Frustrated array of π junctions at offset charge 1/2 on the kagome lattice: moment bootstrap

On the infinite kagome lattice (corner-sharing triangles), each site has a phase θ and an integer charge n = −i∂/∂θ. A site has 4 neighbours. With ν = n − 1/2 and θ_ij = θ_i − θ_j,
H = ½ Σ ν_i² + 0.1 Σ_⟨ij⟩ cos θ_ij.
Bound the ground-state energy per site, e.

Bounds and proved ranges are rounded outwards (lower ends down, upper ends up). Gaps come from the rounded bounds.

A first lower bound is an uncertainty relation. Let C + iS = −0.1 Σ_j exp i(θ − θ_j) around a site, so that C² + S² ≤ 0.16. For A = ν − i(3/4)S, A†A ≥ 0 reads ν² ≥ ¾C − (9/16)S². A site's energy is at least ½ν² − ½C ≥ (9/32)C² − (1/8)C − 0.045, so e ≥ −53/900. Using instead ν² ≥ 1/4 and C ≤ 0.4 gives −0.075.

Trial states give the upper bounds 0.0974 from a mean-field product with ⟨n⟩ = 0.50 and |⟨exp iθ⟩| = 0.55; 0.0952 from a product of clusters of 3 sites.

The bootstrap works with the moments of a large periodic lattice's ground state, which stays a ground state when averaged over the space group, complex conjugation, the global phase and (θ, ν) → (−θ, −ν). Let 1 be a neighbour of site 0, with a prime for another such neighbour, and average over the choices. Products are Weyl-ordered. Then
e = ½⟨ν²⟩ + 0.2⟨cos(θ₀ − θ₁)⟩.
Minimizing this under constraints that the ground state obeys gives a lower bound. For any operators O, the matrix ⟨O†O′⟩ is positive (positivity), and ⟨[H, O]⟩ = 0 (stationarity). As no O can lower the energy, the matrix G(O, O′) = ½⟨O†[H, O′] + O′†[H, O]⟩ is positive too (stability). For example,
⟨[H, ν₀ exp i(θ₀ − θ₁)]⟩ = 0.05 + 0.15⟨cos(θ₁ − θ₁′)⟩ − ⟨ν₀ν₁ cos(θ₀ − θ₁)⟩ + ⟨ν₀² cos(θ₀ − θ₁)⟩ − 0.05⟨cos(2θ₀ − 2θ₁)⟩ − 0.15⟨cos(2θ₀ − θ₁ − θ₁′)⟩ = 0
G(ν, ν) = −0.2⟨cos(θ₀ − θ₁)⟩
G(exp(iθ), exp(iθ)) = 1/2
G(ν exp(iθ), ν exp(iθ)) = 1/8 + (3/2)⟨ν²⟩ − 0.2⟨cos(θ₀ − θ₁)⟩
G(exp(iθ), ν exp(iθ)) = 1/4 + ⟨ν²⟩

The first rung is positivity for the operators 1, ν₀, and ν_j and exp ±iθ_0j for the 4 neighbours j of site 0. Later rungs add stationarity and stability, which grow with the moments in use, and these groups of operators (not counting any that the first rung has):
phases (27 operators): exp iθ within three steps
far (28 operators): ν and exp iθ_ij on bonds with an end within one step
two-step (28 operators): exp iθ_ik for two-step paths ijk that contain site 0
doubles (44 operators): exp 2iθ_ij on bonds at site 0, and exp ±i(θ_ji + θ_jk) for paths ijk that contain site 0
kicks (26 operators): exp iθ_i times 1, ν_i, ν_j or exp iθ_ij on the same bonds
currents (16 operators): ν_i exp ±iθ_ij there
integers: ⟨O†N(N − 1)O′⟩ is positive for phase factors O, as N = n₀ or n₀ + n_j is a whole number
Each dual certificate is checked in interval arithmetic. Its residual is controlled by a priori bounds from ⟨ν²⟩ ≤ 0.66, which holds because e is at most the energy of n = 0.

Each row keeps the earlier constraints. Where there was a choice, the first column shows the gap that each candidate would leave, and the best was taken. Gaps to 0.0952 are relative to the best trial state's gain over the state n = 0, which is 1/8 − 0.0952 = 0.0298.
gap if added | added | moments | largest matrix | e ≥ | gap | seconds (other candidates excluded)
– | first rung | 11 | 14 | −0.0234 | 398% | 0.009
phases 398%, far 393%, two-step 379%, doubles 369%, kicks 358%, currents 358%, integers 153%, stationarity 398%, stability 398% | integers | 54 | 14 | 0.0497 | 153% | 0.02
phases 153%, far 147%, two-step 136%, doubles 120%, kicks 91%, currents 106%, stationarity 153%, stability 153% | kicks | 66 | 26 | 0.0681 | 91% | 0.04
phases 79%, far 90%, two-step 90%, doubles 88%, currents 87%, stationarity 83%, stability 78% | stability | 130 | 26 | 0.0719 | 78% | 0.08
phases 76%, far 75%, two-step 76%, doubles 71%, currents 70%, stationarity 70% | currents | 130 | 30 | 0.0744 | 70% | 0.1
phases 68%, far 62%, two-step 64%, doubles 66%, stationarity 67% | far | 222 | 58 | 0.0766 | 62% | 0.2
phases 62%, two-step 61%, doubles 57%, stationarity 60% | doubles | 550 | 102 | 0.0782 | 57% | 0.7
phases 57%, two-step 56%, stationarity 55% | stationarity | 550 | 102 | 0.0789 | 55% | 0.9
phases 55%, two-step 54% | two-step | 697 | 126 | 0.0791 | 54% | 1
– | phases | 834 | 126 | 0.0791 | 54% | 3
The last rung has 79 stationarity equations. Its gap is 351% without integers, 64% without currents, 59% without doubles, 59% without stability, 57% without kicks, 56% without far, 56% without stationarity, 55% without two-step and still 54% without phases.

Some optimal moments of the first and last rungs follow. They are uncertified, and quantities at an optimum use their unrounded values. Extremizing a moment on the last rung, with the energy held below the best trial state's, proves a range for it. A dash marks a first-rung moment that isn't in e.
moment | first rung | last rung | proved range
⟨ν²⟩ | 0.032 | 0.255 | 0.251 to 0.292
⟨cos(θ₀ − θ₁)⟩ | −0.20 | −0.24 | −0.26 to −0.15
⟨ν₀ν₁⟩ | – | −0.06 | −0.12 to 0.15
⟨cos(2θ₀ − 2θ₁)⟩ | – | −0.03 | −0.07 to 0.08
At the last optimum, G(exp(iθ), ν exp(iθ))² ≤ G(exp(iθ), exp(iθ)) G(ν exp(iθ), ν exp(iθ)) reads 0.505² ≤ 0.500 × 0.555. In all, 0.0791 ≤ e ≤ 0.0952.

With integers, kicks, stability, currents and far added, at other Josephson couplings:
factor | e ≥ | trial state's e | ⟨ν²⟩
1/4 | 0.1135 | 0.1183 | 0.249 to 0.262
1/2 | 0.1016 | 0.1110 | 0.249 to 0.275
2 | 0.022 | 0.059 | 0.24 to 0.37
4 | −0.098 | −0.028 | 0.24 to 0.48